20 strictly correlated electrons in a super-Gaussian dot with a Gaussian core

In the continuous plane, 20 electrons have a density ρ that is the sum of a part ∝ exp(−r²), holding 1, and a part ∝ exp(−r³/125), holding 19. Pairs at distance d repel with w = 1/d. V is the least mean repulsion of any plan, a joint distribution of the 20 positions with density ρ.

Bounds on V are rounded outwards (lower ones down, upper ones up), and percentages come from the printed numbers unless stated otherwise.

A first bound uses only ∫r²ρ ≈ 1·1 + 19·16.49 ≈ 314.3. As Σ_{i<j} d² = 20Σ|r_i|² − |Σr_i|², the mean d² of the 190 pairs is at most (2/19)·314.3 ≈ 33.08, and since w is falling and convex in d², V is at least 190 times w at that d²: V ≥ 33.0.

Upper bounds. The mean number N(r) within r is 1, 2, … at r = 0.795, 1.21, 1.58, 1.92, 2.22, 2.50, 2.76, 3.01, 3.25, 3.49, 3.73, 3.97, 4.23, 4.49, 4.77, 5.09, 5.45, 5.91, 6.56. Cut ρ into 2000 thin annuli of equal weight, deal them into 100 equally likely configurations, optimize each one's angles and rotate it at random. Placing electrons at N(r) = t, 1 + t, 2 + t, … for 0 < t < 1 gives V ≤ 45.8831, the zigzag t, 2 − t, 2 + t, 4 − t, 4 + t, … gives 45.7944, and annealing the deal gives 45.7598 (8 s).

Lower bounds. Suppose w ≥ g = u(r) + u(r′) + Σ_{l≤L} K_l(r, r′) cos lθ at all radii and mutual angles θ, where each kernel K_l is positive semidefinite. Summed over all pairs and self-pairs, its term is a sum of squared multipole moments, which average at least those of ρ (zero for l > 0). So V ≥ 19∫ρu + ½∬ρρK₀ − ½Σ∫ρK_l(r, r). A semidefinite program finds g in 20 radial splines, and interval arithmetic checks it everywhere, lowering it slightly where needed. Gaps to the best plan are relative to its repulsion:
L | unknowns | V ≥ | gap | time | g at r = r′ = 3.5
0 | 210 | 31.0866 | 32% | 3 s | 0.143
1 | 420 | 39.7559 | 13% | 7 s | 0.202 + 0.088 cos θ
2 | 630 | 43.0792 | 5.9% | 7 s | 0.236 + 0.139 cos θ + 0.046 cos 2θ
3 | 840 | 44.5584 | 2.6% | 9 s | 0.260 + 0.175 cos θ + 0.075 cos 2θ + 0.027 cos 3θ
4 | 1050 | 45.2362 | 1.1% | 10 s | 0.277 + 0.202 cos θ + 0.096 cos 2θ + 0.044 cos 3θ + 0.015 cos 4θ
6 | 1470 | 45.6764 | 0.18% | 11 s | 0.297 + 0.235 cos θ + 0.124 cos 2θ + 0.066 cos 3θ + 0.033 cos 4θ + 0.014 cos 5θ + 0.005 cos 6θ
8 | 1890 | 45.7292 | 0.067% | 20 s | 0.304 + 0.247 cos θ + 0.134 cos 2θ + 0.075 cos 3θ + 0.041 cos 4θ + 0.020 cos 5θ + 0.009 cos 6θ + 0.003 cos 7θ + 0.001 cos 8θ
12 | 2730 | 45.7309 | 0.063% | 36 s | 0.304 + 0.247 cos θ + 0.134 cos 2θ + 0.075 cos 3θ + 0.041 cos 4θ + 0.020 cos 5θ + 0.009 cos 6θ + 0.003 cos 7θ + 0.001 cos 8θ
Terms of g under 0.0005 in size are left out.

So 45.7309 ≤ V ≤ 45.7598. What follows is uncertified. In the best plan, multipole fluctuations account for 2% of the unrounded gap (l = 0), 5% (l = 1), 8% (l = 2), 3% (l = 3), 3% (l = 4), 3% (l = 5) and 3% (l = 6). The rest is any other l, w − g on the plan's pairs, and discretization.

The bound's derivative approximates the Kantorovich potential v = δV/δρ; a trap −v would balance the repulsion. The last three columns are averages over the best plan, for an electron at r and for the count within r:
r | N(r) | ρ | v − v(7.8) | r² × outward force | distance to nearest neighbour | count's variance
0.33 | 0.19 | 0.55 | 4.48 | 0.03 | 1.5 | 0.2
0.6 | 0.61 | 0.49 | 4.39 | 0.15 | 1.5 | 0.2
1.5 | 2.77 | 0.29 | 3.87 | 1.44 | 1.6 | 0.2
2.2 | 4.93 | 0.25 | 3.39 | 3.44 | 1.8 | 0.8
2.7 | 6.77 | 0.23 | 3.04 | 5.26 | 1.9 | 0.5
3.2 | 8.79 | 0.21 | 2.67 | 7.77 | 2.1 | 0.9
3.7 | 10.87 | 0.18 | 2.29 | 10.48 | 2.2 | 0.6
4.3 | 13.29 | 0.14 | 1.84 | 13.58 | 2.4 | 0.6
4.8 | 15.08 | 0.11 | 1.48 | 15.92 | 2.5 | 0.9
5.6 | 17.35 | 0.066 | 0.975 | 18.17 | 2.8 | 0.7
7 | 19.41 | 0.017 | 0.292 | 19.73 | 3.7 | 0.2
7.8 | 19.81 | 0.0060 | 0 | 19.95 | 4.3 | 0.2

How closely the rounded series for g follow w at r = r′ = 3.5 (rounded and not yet lowered, they can slightly exceed it):
θ | w | L = 1 | L = 2 | L = 4 | L = 12
15° | 1.094 | 0.287 | 0.410 | 0.594 | 0.736
30° | 0.552 | 0.278 | 0.379 | 0.492 | 0.535
45° | 0.373 | 0.264 | 0.334 | 0.374 | 0.374
60° | 0.286 | 0.246 | 0.283 | 0.279 | 0.285
75° | 0.235 | 0.225 | 0.232 | 0.223 | 0.235
90° | 0.202 | 0.202 | 0.190 | 0.196 | 0.203
105° | 0.180 | 0.179 | 0.160 | 0.180 | 0.181
120° | 0.165 | 0.158 | 0.144 | 0.165 | 0.165
150° | 0.148 | 0.126 | 0.139 | 0.143 | 0.147
180° | 0.143 | 0.114 | 0.143 | 0.142 | 0.144

Each program's dual is a relaxed pair distribution. In any plan 20 + 2⟨Σ_{i<j} cos lθ⟩ is a mean square, but these distributions need to keep it nonnegative only for l ≤ L:
l | L = 1 | L = 2 | L = 4 | L = 12 | plan
1 | 0.1 | 0.2 | 0.1 | 0.2 | 0.2
2 | −351 | 0.4 | 0.6 | 0.4 | 0.2
3 | 75 | −334 | 2.7 | 3 | 1.8
4 | 372 | 89 | 1.8 | 5 | 5
5 | −67 | 48 | −265 | 1.3 | 1.7
6 | −302 | 333 | 112 | 22 | 24